Order of two Bloch levels at Γ in a hexagonal lattice with space group P6₃mc

A particle in the infinite continuum has H = −∇² + V, with

V = −0.8 C₁ − 0.8 C₂
C₁ = [sin x − sin y − sin(x − y)] sin z
C₂ = sin 2z

The coordinates are the phases bᵢ·r of the cell's reciprocal basis, so ∇² = ∂x² + ∂x∂y + ∂y² + 1.5∂z², with energies in units of ħ²b₁²/2m. Reciprocal vectors G = (h, j, l) have integer entries, and |G|² = h² + hj + j² + 1.5l².

At Bloch vector k = (0, 0, 0), sector A is odd under (x, y, z) → (−x + y, y, z) and (x − y, −y, z + π). Sector B is even under (y, x, z + π), and odd under (−y, −x, z). Bound their lowest levels, E_A and E_B, and Δ = E_B − E_A.

Bounds are rounded outwards (lower ones down, upper ones up), and each term in a sum's upper bound is rounded up. Percentages and bounds on Δ come from the printed numbers.

Term by term V ≥ −(0.8×3 + 0.8×1) = −3.2, and subdividing the cell proves V ≥ v = −2.5.

Sector A has symmetrized waves of kinetic energy 1, 2.5, 2.5, …, of which six are needed.

function | kinetic energy t | mean square
f₁ = cos x − cos(x − y) | 1 | 1
f₂ = sin x sin z + sin(x − y) sin z | 2.5 | 1/2
f₃ = sin(2x − y) sin z | 4.5 | 1/4
f₄ = sin(x − 2y) sin z + sin(x + y) sin z | 4.5 | 1/2
f₅ = sin 2x sin z + sin(2x − 2y) sin z | 5.5 | 1/2
f₆ = cos x sin 2z − cos(x − y) sin 2z | 7 | 1/2

C₁f₁ = (1/2) f₂ − f₃ − (1/2) f₄ + (1/2) f₅
C₂f₁ = f₆
Vf₁ = −0.4 f₂ + 0.8 f₃ + 0.4 f₄ − 0.4 f₅ − 0.8 f₆

So f₁ has energy θ = 1, and squared couplings (after normalization) w₂ = 0.4²/2 = 0.08, w₃ = 0.8²/4 = 0.16, w₄ = 0.4²/2 = 0.08, w₅ = 0.4²/2 = 0.08 and w₆ = 0.8²/2 = 0.32. W = V − v is nonnegative with mean 2.5 in f₁, so Cauchy–Schwarz gives W ≥ |Wf₁⟩⟨Wf₁|/⟨f₁, Wf₁⟩ (Aronszajn). This rank-one term lifts the lowest level of −∇² + v from −1.5 to at least E, for any E between that and the next level, 0, at which Σ w/(t + v − E) ≤ 2.5²/(E + 1.5) − 2.5. At E = −0.06 the left side is 0.08/0.06 + 0.24/2.06 + 0.08/3.06 + 0.32/4.56 ≤ 1.334 + 0.117 + 0.027 + 0.071 = 1.549 and the right is at least 1.84, so E_A ≥ −0.06. V averages 0 in f₂, so f₁ + u f₂ has energy (1 − 0.4 u + 1.25 u²)/(1 + 0.5 u²), and u = 0.26 gives E_A ≤ 0.95.

Sector B starts at t = 1, 2.5, 2.5, …, of which five are needed.

function | t | mean square
g₁ = sin x + sin y | 1 | 1
g₂ = cos x sin z − cos y sin z | 2.5 | 1/2
g₃ = cos(2x − y) sin z − cos(x − 2y) sin z | 4.5 | 1/2
g₄ = cos 2x sin z − cos 2y sin z | 5.5 | 1/2
g₅ = sin x sin 2z + sin y sin 2z | 7 | 1/2

C₁g₁ = (1/2) g₂ + (1/2) g₃ − (1/2) g₄
C₂g₁ = g₅
Vg₁ = −0.4 g₂ − 0.4 g₃ + 0.4 g₄ − 0.8 g₅

Here θ = 1, and w₂ = 0.4²/2 = 0.08, w₃ = 0.4²/2 = 0.08, w₄ = 0.4²/2 = 0.08 and w₅ = 0.8²/2 = 0.32. Now W has mean 2.5, and E = −0.05 lies between −1.5 and 0. The sum is 0.08/0.05 + 0.08/2.05 + 0.08/3.05 + 0.32/4.55 ≤ 1.600 + 0.040 + 0.027 + 0.071 = 1.738, against 2.5²/1.45 − 2.5 ≥ 1.81, so E_B ≥ −0.05. V averages 0 in g₂, so g₁ + u g₂ has energy (1 − 0.4 u + 1.25 u²)/(1 + 0.5 u²), and u = 0.26 gives E_B ≤ 0.95.

So far −1 ≤ Δ ≤ 1.01, which leaves the order open. Now let P project on a sector's n functions of least kinetic energy, listed above or not. Ritz's upper bound ignores the rest. Schur's lower bound keeps the couplings to them, but lowers V to −2.5 among them. Aronszajn's lowers W = V + 2.5 ≥ 0 to WP(PWP)⁻¹PW, and also bounds the second level, which Temple's inequality needs.

sector | n | Ritz (upper) | Schur | Aronszajn | Temple | (upper − best lower)/splitting | time
A | 1 | 1.00 | −0.10 | −0.06 | no bound | 2609% | 4 ms
A | 3 | 0.95 | 0.44 | 0.48 | no bound | 1157% | 4 ms
A | 9 | 0.88 | 0.75 | 0.75 | 0.50 | 320% | 4 ms
A | 22 | 0.8046 | 0.8009 | 0.8011 | 0.7770 | 8.6% | 5 ms
A | 51 | 0.80244 | 0.80162 | 0.80164 | 0.79313 | 2.0% | 9 ms
A | 119 | 0.8017470 | 0.8017431 | 0.8017432 | 0.8016641 | 0.0094% | 28 ms
A | 243 | 0.80174352 | 0.80174350 | 0.80174350 | 0.80174308 | 4.9×10⁻⁵% | 0.1 s
B | 1 | 1.00 | −0.09 | −0.05 | no bound | 2584% | 4 ms
B | 3 | 0.95 | 0.36 | 0.46 | no bound | 1206% | 4 ms
B | 8 | 0.92 | 0.78 | 0.79 | 0.48 | 320% | 5 ms
B | 21 | 0.8455 | 0.8413 | 0.8416 | 0.8158 | 9.6% | 6 ms
B | 51 | 0.84276 | 0.84231 | 0.84232 | 0.83669 | 1.1% | 10 ms
B | 117 | 0.8423823 | 0.8423776 | 0.8423777 | 0.8422745 | 0.011% | 30 ms
B | 242 | 0.84237806 | 0.84237804 | 0.84237804 | 0.84237757 | 4.9×10⁻⁵% | 0.1 s

Hence 0.04063452 ≤ Δ ≤ 0.04063456, and A is lower. Among all the levels at this k (uncertified), E_A is shared by bands 4 and 5 and E_B is shared by bands 6 and 7.

First-order perturbation theory gives Δ = 0, missing the splitting. Second order gives 1 − 0.08/1.5 − 0.24/3.5 − 0.08/4.5 − 0.32/6 ≈ 0.8070 for A, which is provably too high, by about 13% of |Δ|. For B it gives 1 − 0.08/1.5 − 0.08/3.5 − 0.08/4.5 − 0.32/6 ≈ 0.8527, which is provably too high, by about 25% of |Δ|.

Against E_A ≈ 0.8017, at n = 9 the Ritz value, 0.8745, is 0.0728 too high and the Schur bound, 0.7509, is 0.0508 too low. The omitted part of the state has mean kinetic energy 6.7 and mean potential −0.2 (uncertified), where the bound assumes −2.5. Giving every omitted function the least of their kinetic energies, 5.5, makes the Schur bound 0.6879, which multiplies its error by 2.2. Using the floor −3.2 instead makes the Schur bound 0.7172, which multiplies its error by 1.7.